A lower bound from overlapping impurity models for a C₈H₈ hydrocarbon with one square in the Hubbard model

The molecule is C₈H₈, with the SMILES C=CC(=C)C1=CC=C1. Its eight carbons, numbered in that order, have one π orbital each, and the eight bonds are 1–2–3–4, 5–6–7–8, 3–5 and 5–8. The Hamiltonian is H = −t Σ hᵢⱼ + U Σ nᵢ↑nᵢ↓, where hᵢⱼ = Σσ (c†ᵢσ cⱼσ + h.c.) hops along a bond. Here t = 1 and U = 2, so energies are in units of t.

We bound E₀, the lowest energy of this finite lattice model with eight π electrons, by writing H as small impurity models plus free electrons.

Bounds are rounded outwards (lower ones down, upper ones up). Gaps and their percentages come from the printed numbers.

The Hückel levels are ±2.255, ±1.558, ±0.697 and 0 (twice), so eight free electrons leave an open shell, with two in the two orbitals at 0. The best determinant found, which breaks spin symmetry with |n↑ − n↓| up to 0.66, gives −5.668 and a Lanczos vector of spin 0 over 4900 determinants gives E₀ ≤ −6.131. The difference, 0.463, serves as the correlation energy.

Let P be the spin-summed density matrix of free electrons at a temperature τ. For τ = 0.3, the best of seven tried for single atoms, the chemical potential is 0.00 and the occupations, each rounded from its full value, are over 1.99, 1.99, 1.82, 1.00 (×2), 0.18, 0.01 and under 0.01. In P, atom i is tied to just one other orbital, its bath fᵢ ∝ Σ Pᵢⱼcⱼ over j ≠ i. Since 2n↑n↓ = (n − 1)² + (n − 1), we take from H, for each atom, the two-orbital piece (nᵢ − 1)² − vΣσ(c†ᵢσfᵢσ + h.c.), with fᵢ normalized. What remains has no interaction, and the lowest energies of all the parts add up to a lower bound, although the fᵢ overlap. A piece's lowest energy is 0.5 − √(0.25 + 4v²). Below, fᵢ is row i of 100P, rounded and without its smallest entries, for the first of the equivalent atoms; v is tuned; and the slack is the piece's mean in the symmetry-averaged trial state less its bound.

atoms | fᵢ ∝ | v | energy ≥ | slack
1 | 82c₂ − 23c₄ − 14c₅ + 9c₇ | 0.31 | −0.2965 | 0.031
2 | 82c₁ + 44c₃ − 5c₆ − 5c₈ | 0.51 | −0.6360 | 0.032
3 | 68c₄ + 48c₅ + 44c₂ − 19c₇ | 0.64 | −0.8742 | 0.056
4 | 68c₃ − 23c₁ − 10c₆ − 10c₈ | 0.26 | −0.2214 | 0.081
5 | 48c₃ + 44c₆ + 44c₈ − 14c₁ | 0.29 | −0.2658 | 0.130
6, 8 | 53c₇ + 44c₅ − 10c₄ − 5c₂ | 0.25 | −0.2072 | 0.110
7 | 53c₆ + 53c₈ − 19c₃ + 9c₁ | 0.28 | −0.2508 | 0.102

The 8 pieces add up to at least −2.9591. H's one-body matrix less theirs has eigenvalues e = ±1.442, ±0.588, ±0.005 and 0 (twice), and the remainder is Σ e(n − 1) over those orbitals. With 8 electrons Σ e(n − 1) is at least −4.071, so E₀ ≥ −4.071 − 2.9591 = −7.0301. The 8 pieces' slacks add up to 0.652, which is 73% of the 0.8991 between this and the upper bound.

With P unrounded, τ sets how far the baths reach. A piece can also be a bond with its baths (orthogonalized to it and each other), any one-body terms and tuned shares of U. Each bound is found and verified in about 0.09 s for atoms and 0.4 s for bonds, and gaps are shares of the correlation energy.

τ | neighbours' share of Σ Pᵢⱼ², i ≠ j | E₀ ≥ from 8 atoms | gap | E₀ ≥ from 8 bonds | gap
0.1 | 92% | −7.054 | 199% | −6.491 | 78%
0.2 | 93% | −7.038 | 196% | −6.479 | 75%
0.3 | 95% | −7.015 | 191% | −6.456 | 70%
0.5 | 97% | −7.022 | 192% | −6.413 | 61%
0.7 | 99% | −7.069 | 203% | −6.387 | 55%
1 | 99.5% | −7.135 | 217% | −6.370 | 52%
2 | >99.9% | −7.221 | 235% | −6.396 | 57%

At τ = 1, the 10 connected triples with their baths (up to six orbitals, 14 s) give E₀ ≥ −6.207, a gap of 16%. Without baths, the bounds and gaps are −9.021 (624%) for atoms, −8.006 (405%) for bonds, −7.156 (221%) for triples and −6.475 (74%) for connected sets of four. At best, −6.207 ≤ E₀ ≤ −6.131. At other U, the best of those temperatures give:

U | best determinant | E₀ ≤ | τ | E₀ ≥ from atoms | gap | τ | E₀ ≥ from bonds | gap
0.5 | −8.1335 | −8.1711 | 0.1 | −8.4379 | 710% | 0.3 | −8.2890 | 314%
1 | −7.267 | −7.410 | 0.2 | −7.909 | 349% | 0.7 | −7.603 | 135%
4 | −3.595 | −4.360 | 1 | −5.590 | 161% | 1 | −4.624 | 35%
8 | −1.946 | −2.608 | 2 | −3.617 | 152% | 2 | −2.785 | 27%